Rydberg blockade on a 24-site patch of the honeycomb lattice, at detuning Δ = 3

24 atoms sit on a triangular grid of spacing 1 (dots are empty):
 1   .   2   .   .
   3   4   .   .   .
 5   .   6   7   .
   8   9   .  10  11
 .   .  12  13   .
  14  15   .  16  17
18   .  19  20   .
  21  22   .   .   .
23   .  24   .   .
A radius of 1.9 blockades 71 pairs. No such pair may be doubly excited. In units of half the Rabi frequency, H = −Σ σˣᵢ − Δk on the allowed configurations, where k counts excited atoms and Δ = 3. Bound the lowest energy E₀.

Bounds, including those on Hψ/ψ, ⟨k⟩ and the cliques' levels, are rounded outwards (lower ones down, upper ones up). Widths come from the printed bounds.

Keeping the blockade only inside the cliques {1}, {2,3,4,6}, {5,8,9}, {7,10,11}, {12,14,15,19}, {13,16,17,20}, {18,21,22,23}, {24} enlarges the space, which can only lower the energy. Each clique is then a superatom whose drive grows as √size, with lowest level −(3 + √(9 + 4×4))/2 = −4, −(3 + √(9 + 4×3))/2 > −3.792 and −(3 + √(9 + 4×1))/2 > −3.303, so E₀ ≥ −4×4 − 2×3.792 − 2×3.303 = −30.19.

Off-diagonal elements are ≤ 0, so E₀ ≥ min Hψ/ψ for any ψ > 0 (Barta). The N(k) configurations with k excitations leave at most F(k) atoms free to be excited. Take ψ = 1.26ᵏ. Then Hψ/ψ (last column) is lowest for an excited set that leaves the most free:
k | N | such a set | its free atoms | F | −k/1.26 − 3k − 1.26F ≥
0 | 1 | {} | {1…24} | 24 | −30.24
1 | 24 | {1} | {2,6…24} | 20 | −29
2 | 205 | {1,2} | {7…24} | 18 | −30.27
3 | 788 | {1,2,8} | {7,10,11,13,15…24} | 14 | −29.03
4 | 1446 | {1,2,23,24} | {7…17,20} | 12 | −30.3
5 | 1306 | {1,2,8,23,24} | {7,10,11,13,15,16,17,20} | 8 | −29.05
6 | 586 | {1,2,8,15,23,24} | {7,10,11,16,17} | 5 | −29.07
7 | 122 | {1,2,7,8,15,23,24} | {16,17} | 2 | −29.08
8 | 8 | {1,2,7,8,15,16,23,24} | {} | 0 | −30.35
So this ψ gives E₀ ≥ −30.35. From above, ψ = 4.7ᵏ weights the rows by N×22.09ᵏ, mostly k = 6 (8.1%), k = 7 (37.2%) and k = 8 (53.9%). The unrounded weights give ⟨k⟩ ≥ 7.440, so E₀ ≤ −(3 + 2/4.7)⟨k⟩ ≤ −25.48.

Now let ψ be any function of k. Barta gives E₀ ≥ −29.33 if every ratio r(k) = ψ(k+1)/ψ(k) has F(k)r(k) ≤ 29.33 − 3k − k/r(k−1). Rounding each down:
  r(0) = 29.33/24 → 1.222
  r(1) = (29.33 − 3 − 1/1.222)/20 → 1.275
  r(2) = (29.33 − 6 − 2/1.275)/18 → 1.208
  r(3) = (29.33 − 9 − 3/1.208)/14 → 1.274
  r(4) = (29.33 − 12 − 4/1.274)/12 → 1.182
  r(5) = (29.33 − 15 − 5/1.182)/8 → 1.262
  r(6) = (29.33 − 18 − 6/1.262)/5 → 1.315
  r(7) = (29.33 − 21 − 7/1.315)/2 → 1.503
and finally 29.33 − 24 − 8/1.503 ≈ 0.0073 ≥ 0. This is a tridiagonal eigenproblem with squared off-diagonals (k+1)F(k) = 24, 40, 54, 56, 60, 48, 35, 16. Rayleigh's upper bound replaces F(k) by its mean (k+1)N(k+1)/N(k), giving 24, 2²×205/24 ≈ 34.2, 3²×788/205 ≈ 34.6, 4²×1446/788 ≈ 29.4, 5²×1306/1446 ≈ 22.6, 6²×586/1306 ≈ 16.2, 7²×122/586 ≈ 10.2, 8²×8/122 ≈ 4.20.

Or each excited atom brings its own factor:
atoms | neighbours | factor | true occupation ≈
1, 23 | 1: {3,4,5} | 2.58 | 0.91
2, 24 | 2: {3,4,6} | 2.64 | 0.91
11, 17 | 11: {7,10,13,17} | 1.31 | 0.29
5, 18 | 5: {1,3,4,8,9} | 0.66 | 0.001
3, 21 | 3: {1,2,4,5,6,8} | 0.27 | 0.0003
7, 20 | 7: {4,6,9,10,11,13} | 1.31 | 0.28
8, 14 | 8: {3,5,6,9,12,14} | 1.56 | 0.45
10, 16 | 10: {6,7,11,12,13,16} | 1.31 | 0.29
4, 22 | 4: {1,2,3,5,6,7,9} | 0.27 | 0.0001
6, 19 | 6: {2,3,4,7,8,9,10,12} | 0.35 | 0.0003
9, 15 | 9: {4…8,12,13,15} | 1.56 | 0.45
12 | 12: {6,8,9,10,13,14,15,16,19} | 0.49 | 0.0004
13 | 13: {7,9,10,11,12,15,16,17,20} | 0.22 | 0.0001
Of the 4486 configurations, none is worse than the first of these three:
  {2,5,7,12,17,18,24} excited, none free: −21 − 2/2.64 − 2/0.66 − 2/1.31 − 1/0.49 ≥ −28.356
  {2,5,7,12,18,20,24} excited, none free: −21 − 2/2.64 − 2/0.66 − 2/1.31 − 1/0.49 ≥ −28.356
  none excited, all free: −2×2.58 − 2×2.64 − 4×0.27 − 2×0.66 − 2×0.35 − 6×1.31 − 4×1.56 − 0.49 − 0.22 ≥ −28.350
So E₀ ≥ −28.356, against −30.35 with one factor.

Barta's and Rayleigh's bounds, each optimized separately, with parameters counted after symmetry and widths relative to the 2.9099 that driving provably gains below −24:
  ψ(k), from the two tridiagonal eigenvalues (8 parameters): [−29.3273, −25.5362], 130%
  a factor per excited atom (13 parameters, 0.1 s): [−28.3401, −26.7270], 55%
  × a function of k (20 parameters, 0.1 s): [−27.7145, −26.7341], 34%
  × a factor per free atom (31 parameters, 0.6 s): [−27.0582, −26.8764], 6.2%
  × pair factors at distance 2 in the blockade graph (78 parameters, 4 s): [−27.0011, −26.8931], 3.7%
  eigenvector (all 4486 configurations): [−26.9100, −26.9099]

Eigenvectors also give E₀ ≥ −25.1305 at Δ = 2.75 and −28.7174 at 3.25. By concavity in Δ, the ground state's ⟨k⟩ lies between 4(26.9099 − 25.1305) = 7.1176 and 4(28.7174 − 26.9099) = 7.23. So a measurement finds one of the 8 maximum independent sets with probability ≥ ⟨k⟩ − 7 ≥ 0.1176 (numerically 0.42).